One electron on the bare nuclei of C₄H₄FN (SMILES Fc1ccc[nH]1)

The 10 nuclei of C₄H₄FN are fixed by this idealized Z-matrix, in bohr and degrees:
F1
C2 F1 2.55
C3 C2 2.6 F1 126
C4 C3 2.7 C2 107 F1 180
C5 C4 2.6 C3 107 C2 0
N6 C5 2.6 C4 108 C3 0
H7 C3 2.05 C2 126 F1 0
H8 C4 2.05 C3 127 C2 180
H9 C5 2.05 C4 131 C3 180
H10 N6 1.9 C2 125 F1 0
One nonrelativistic electron in ℝ³ has H = −½Δ − Σ Zᵢ/rᵢ in atomic units. We enclose the deepest levels of this ion, C₄H₄FN⁴³⁺.

Bounds are rounded outwards (lower ones down, upper ones up). Percentages come from the printed numbers.

Near a nucleus Z, the other 9 attract by Φ + U₁ + U₂ + …, where the multipole Uₗ has the angular mean square (Mₗrˡ)²/(2l+1), so M₁ is the field. Its 1s level should be near e = −Z²/2 − Φ. Distances are shown rounded, but all sums use them unrounded.
F1: Φ = 6/2.55 + 6/4.59 + 6/6.74 + 6/6.68 + 7/4.55 + 1/5.32 + 1/8.66 + 1/8.50 + 1/5.16 ≈ 7.601, so e ≈ −48.101. The fields, 0.92 from C2, 0.34 from N6, 0.28 from C3, 0.13 from C5 and 5 more, combine to M₁ = 1.81; M₂ = 0.499 and M₃ = 0.160.
C2: Φ = 9/2.55 + 6/2.6 + 6/4.26 + 6/4.22 + 7/2.57 + 1/4.15 + 1/6.25 + 1/6.15 + 1/3.98 ≈ 12.208, so e ≈ −30.208. The fields, 1.4 from F1, 1.1 from N6, 0.89 from C3, 0.34 from C5 and 5 more, combine to M₁ = 0.492; M₂ = 0.829 and M₃ = 0.375.
C3: Φ = 9/4.59 + 6/2.6 + 6/2.7 + 6/4.26 + 7/4.19 + 1/2.05 + 1/4.26 + 1/6.28 + 1/6.02 ≈ 10.616, so e ≈ −28.616. The fields, 0.89 from C2, 0.82 from C4, 0.43 from F1, 0.40 from N6 and 5 more, combine to M₁ = 1.67; M₂ = 0.529 and M₃ = 0.232.
C4: Φ = 9/6.74 + 6/4.26 + 6/2.7 + 6/2.6 + 7/4.21 + 1/4.26 + 1/2.05 + 1/4.24 + 1/6.04 ≈ 10.061, so e ≈ −28.061. The fields, 0.89 from C5, 0.82 from C3, 0.40 from N6, 0.33 from C2 and 5 more, combine to M₁ = 1.71; M₂ = 0.501 and M₃ = 0.225.
C5: Φ = 9/6.68 + 6/4.22 + 6/4.26 + 6/2.6 + 7/2.6 + 1/6.25 + 1/4.15 + 1/2.05 + 1/4.01 ≈ 10.314, so e ≈ −28.314. The fields, 1.0 from N6, 0.89 from C4, 0.34 from C2, 0.33 from C3 and 5 more, combine to M₁ = 1.78; M₂ = 0.541 and M₃ = 0.261.
N6: Φ = 9/4.55 + 6/2.57 + 6/4.19 + 6/4.21 + 6/2.6 + 1/6.17 + 1/6.19 + 1/4.06 + 1/1.9 ≈ 10.575, so e ≈ −35.075. The fields, 0.91 from C2, 0.89 from C5, 0.43 from F1, 0.34 from C3 and 5 more, combine to M₁ = 1.57; M₂ = 0.564 and M₃ = 0.267.

Cutting space into disjoint balls and their exterior, with Neumann conditions, lowers every level. For a nucleus alone in a ball of radius d, the slopes of hydrogen's regular s and p solutions at Zd give floors, in units of Z²: F (d = 1.2) has its first two levels above −0.501×81 and −0.136×81; N (d = 0.8) has its first two levels above −0.503×49 and −0.181×49; C (d = 0.8) has its first two levels above −0.509×36 and −0.193×36; H (d = 0.6) has no level under −2.557. In C2's ball the others attract by at most Σ Z/(distance − 0.8) ≈ 9/1.75 + 6/1.8 + 6/3.46 + 6/3.42 + 7/1.77 + 1/3.35 + 1/5.45 + 1/5.35 + 1/3.18, which rounds up to 17.0. The exterior's potential is harmonic, so it is lowest on some ball's surface. For each ball, here are that attraction, the floors under its first two levels, and the floor under the potential on its surface.
ball | others | first | second | surface
F1 | 11.3 | −51.9 | −22.4 | −18.8
C2 | 17.0 | −35.4 | −24.0 | −24.5
C3 | 14.2 | −32.6 | −21.2 | −21.7
C4 | 13.4 | −31.8 | −20.4 | −20.9
C5 | 13.9 | −32.3 | −20.9 | −21.4
N6 | 14.3 | −39.0 | −23.2 | −23.1
H10 (the worst H) | 13.7 | −16.3 | – | −15.4
So at most 6 levels lie under ρ = −24.5, set by C2's surface, and the ground energy is at least −51.9, against −968 for the united atom.

With that count, Temple's lower bound lies about σ²/(−24.5 − e) under the energy of a trial function with variance σ². A plain 1s has σ² ≈ M₁²/Z² + 9M₂²/2Z⁴ + 45M₃²/Z⁶. The factor 1 + Σ Uₗ(1/(lZ²) + r/((l+1)Z)), over l ≤ L, cancels those multipoles and gains about 9M₁²/4Z⁴ + 15M₂²/2Z⁶ + 525M₃²/8Z⁸.
F1: σ² ≈ 1.81²/81 + 0.499²/1458 + 0.160²/11810 ≈ 0.041, and with every remainder bounded it is at most 0.041, costing 0.041/23.6 = 0.0017. Polarizing gains 0.0011 + 3.5×10⁻⁶ + 3.9×10⁻⁸, and leaves σ² ≤ 0.00024, 1.3×10⁻⁵, 9.8×10⁻⁶ for L = 1, 2, 3.
C2: σ² ≈ 0.492²/36 + 0.829²/288 + 0.375²/1037 ≈ 0.0092, and with every remainder bounded it is at most 0.0095, costing 0.0095/5.71 = 0.0017. Polarizing gains 0.00042 + 0.00011 + 5.5×10⁻⁶, and leaves σ² ≤ 0.0027, 0.00017, 2.2×10⁻⁵ for L = 1, 2, 3.
C3: σ² ≈ 1.67²/36 + 0.529²/288 + 0.232²/1037 ≈ 0.078, and with every remainder bounded it is at most 0.079, costing 0.079/4.12 = 0.019. Polarizing gains 0.0048 + 4.5×10⁻⁵ + 2.1×10⁻⁶, and leaves σ² ≤ 0.0016, 0.00028, 0.00021 for L = 1, 2, 3.
C4: σ² ≈ 1.71²/36 + 0.501²/288 + 0.225²/1037 ≈ 0.082, and with every remainder bounded it is at most 0.083, costing 0.083/3.56 = 0.023. Polarizing gains 0.0051 + 4.0×10⁻⁵ + 2.0×10⁻⁶, and leaves σ² ≤ 0.0015, 0.00029, 0.00023 for L = 1, 2, 3.
C5: σ² ≈ 1.78²/36 + 0.541²/288 + 0.261²/1037 ≈ 0.089, and with every remainder bounded it is at most 0.090, costing 0.090/3.81 = 0.024. Polarizing gains 0.0055 + 4.7×10⁻⁵ + 2.7×10⁻⁶, and leaves σ² ≤ 0.0018, 0.00035, 0.00027 for L = 1, 2, 3.
N6: σ² ≈ 1.57²/49 + 0.564²/534 + 0.267²/2614 ≈ 0.051, and with every remainder bounded it is at most 0.052, costing 0.052/10.6 = 0.0049. Polarizing gains 0.0023 + 2.0×10⁻⁵ + 8.1×10⁻⁷, and leaves σ² ≤ 0.00078, 7.9×10⁻⁵, 4.7×10⁻⁵ for L = 1, 2, 3.

Lehmann's method treats the 6 functions together: if (H−λ)(H−ρ) is negative on the span of m of them, m levels lie between λ and ρ. Terms between sites are bounded by Cauchy–Schwarz. This and Ritz's upper bounds take 0.8 s of interval arithmetic. The table has each level's enclosure without polarization, its widths before rounding as L grows, and the best enclosure.
level | near | L=0 | widths at L=1, 2, 3 | best | width/Φ
1 | F1 | [−48.1030, −48.1012] | 1×10⁻⁵, 5×10⁻⁷, 4×10⁻⁷ | [−48.1023410, −48.1023406] | 5×10⁻⁶%
2 | N6 | [−35.0804, −35.0754] | 7×10⁻⁵, 7×10⁻⁶, 4×10⁻⁶ | [−35.077798, −35.077793] | 5×10⁻⁵%
3 | C2 | [−30.2097, −30.2080] | 0.0005, 3×10⁻⁵, 5×10⁻⁶ | [−30.208573, −30.208567] | 5×10⁻⁵%
4 | C3 | [−28.636, −28.616] | 0.0004, 6×10⁻⁵, 5×10⁻⁵ | [−28.62102, −28.62097] | 0.0005%
5 | C5 | [−28.338, −28.314] | 0.0005, 9×10⁻⁵, 7×10⁻⁵ | [−28.32009, −28.32001] | 0.0008%
6 | C4 | [−28.084, −28.060] | 0.0004, 8×10⁻⁵, 6×10⁻⁵ | [−28.06595, −28.06588] | 0.0007%

The C levels spread over at least 2.14, from C2 up to C4. To more digits C5's e is in [−28.3144669, −28.3144668], so level 5 lies between 0.00554 and 0.00563 below it. The balls' −51.9 was 7.9% too low.